Effective mass along ∇z from the ground state's density, in a rhombohedral lattice with space group R3̄c

In the infinite continuum, H = −∇² + (∇²√ρ)/√ρ has ground state √ρ, where

ρ = 1 − 0.2 C₁
C₁ = cos(3x − 2y − z) − cos(3x − y + z) − cos(2x − 3y − z) + cos(2x + y + z) + cos(x − 3y + z) − cos(x + 2y − z)

The coordinates are the phases of the reciprocal basis vectors, in which ∇² = ∂x² + ∂x∂y + ∂y² + 0.75∂z². For small k along ∇z the lowest band is φ|k|². Bound φ = m/m*, which is also a mean-field condensate's superfluid fraction at this density.

Bounds are rounded outwards (lower ones down, upper ones up). Percentages come from the printed numbers.

For periodic u, the state √ρ exp(iκ(z + u)) has energy κ²J, where J = ⟨ρ|∇(z + u)|²⟩ is a mean over the cell. The best u is exact to order κ², so φ = min J/0.75. Subdividing the cell proves 0.12 ≤ ρ ≤ 1.88, so φ ≥ 0.12. By Cauchy–Schwarz, any conserved current also gives a lower bound. A uniform one gives φ ≥ 1/⟨1/ρ⟩ ≥ 0.83, and straight streamlines (Leggett) the mean of each line's harmonic mean, φ ≥ 0.85. At fixed z, ρ averages to 1, so no u(z) improves on φ ≤ 1.

Any u has a residual r = ∇·ρ∇(z + u), and correcting it would lower J by exactly ⟨r (−∇·ρ∇)⁻¹ r⟩. Replacing ρ there by its extremes puts the minimum between J − R/0.12 and J − R/1.88, where R = ⟨r (−∇²)⁻¹ r⟩. These six waves are needed, with −∇²f = tf:

wave | t | mean square
f₁ = sin(3x − 2y − z) + sin(3x − y + z) − sin(2x − 3y − z) − sin(2x + y + z) − sin(x − 3y + z) − sin(x + 2y − z) | 7.75 | 3
f₂ = sin(x − 2z) − sin(y + 2z) − sin(x − y + 2z) | 4 | 3/2
f₃ = sin(3x − 2y + 2z) − sin(3x − y − 2z) + sin(2x − 3y + 2z) − sin(2x + y − 2z) − sin(x − 3y − 2z) + sin(x + 2y + 2z) | 10 | 3
f₄ = sin(4x − 2z) − sin(4y + 2z) − sin(4x − 4y + 2z) | 19 | 3/2
f₅ = sin(5x + 2z) − sin(5y − 2z) − sin(5x − 5y − 2z) | 28 | 3/2
f₆ = sin(6x − 4y − 2z) − sin(6x − 2y + 2z) + sin(4x − 6y − 2z) − sin(4x + 2y + 2z) − sin(2x − 6y + 2z) + sin(2x + 4y − 2z) | 31 | 3

∇z·∇C₁ = 0.75 f₁. So u = 0 has r = −0.15 f₁ and R = 0.15²×3/7.75 ≈ 0.008710, giving 0.903 ≤ φ ≤ 0.994. Next vary u in f₁.

−∇·(C₁∇f₁) = −2 f₂ − 5 f₃ − (19/2) f₄ + 14 f₅ + (31/4) f₆

With coefficient c₁, J = 0.75 + 0.9 c₁ + 23.25 c₁². Near its minimum, u = −0.019 f₁ has J ≈ 0.74129 and
r = −0.00275 f₁ + 0.0076 f₂ + 0.019 f₃ + 0.0361 f₄ − 0.0532 f₅ − 0.02945 f₆.
Then R ≈ 0.000471 (its largest parts being 32% from f₅, 23% from f₃ and 22% from f₄), so 0.9831 ≤ φ ≤ 0.9881. The best u has the symmetry of ∇z·∇ρ, and all such waves up to a cutoff give:

symmetrized waves in u | J/0.75 ≤ | φ ≥ | φ ≤ | width/(1 − φ) | time
3 with t ≤ 7.75 | 0.9884 | 0.9831 | 0.9881 | 40% | 0.8 ms
7 with t ≤ 13 | 0.9883 | 0.9840 | 0.9880 | 32% | 0.7 ms
16 with t ≤ 22 | 0.9881 | 0.9849 | 0.9879 | 24% | 0.9 ms
37 with t ≤ 37.75 | 0.98764 | 0.98730 | 0.98761 | 2.5% | 1 ms
82 with t ≤ 64.75 | 0.987586 | 0.987513 | 0.987582 | 0.56% | 2 ms
181 with t ≤ 111 | 0.987576 | 0.987558 | 0.987575 | 0.14% | 3 ms
401 with t ≤ 189 | 0.9875724 | 0.9875711 | 0.9875723 | 0.0097% | 10 ms
544 with t ≤ 229.75 | 0.98757217 | 0.98757173 | 0.98757214 | 0.0033% | 16 ms

So 1.01258425 ≤ m*/m ≤ 1.01258468. Second order in ρ − 1 gives 1 − 0.008710/0.75, which is provably too high, by about 6.6% of 1 − φ. Along ∇x, φ lies in [0.9400, 0.9404], so that direction is heavier.

Changing the modulation gives:

ρ | second order | certified φ
1 − 0.1 C₁ | 0.9971 | [0.9970, 0.9971]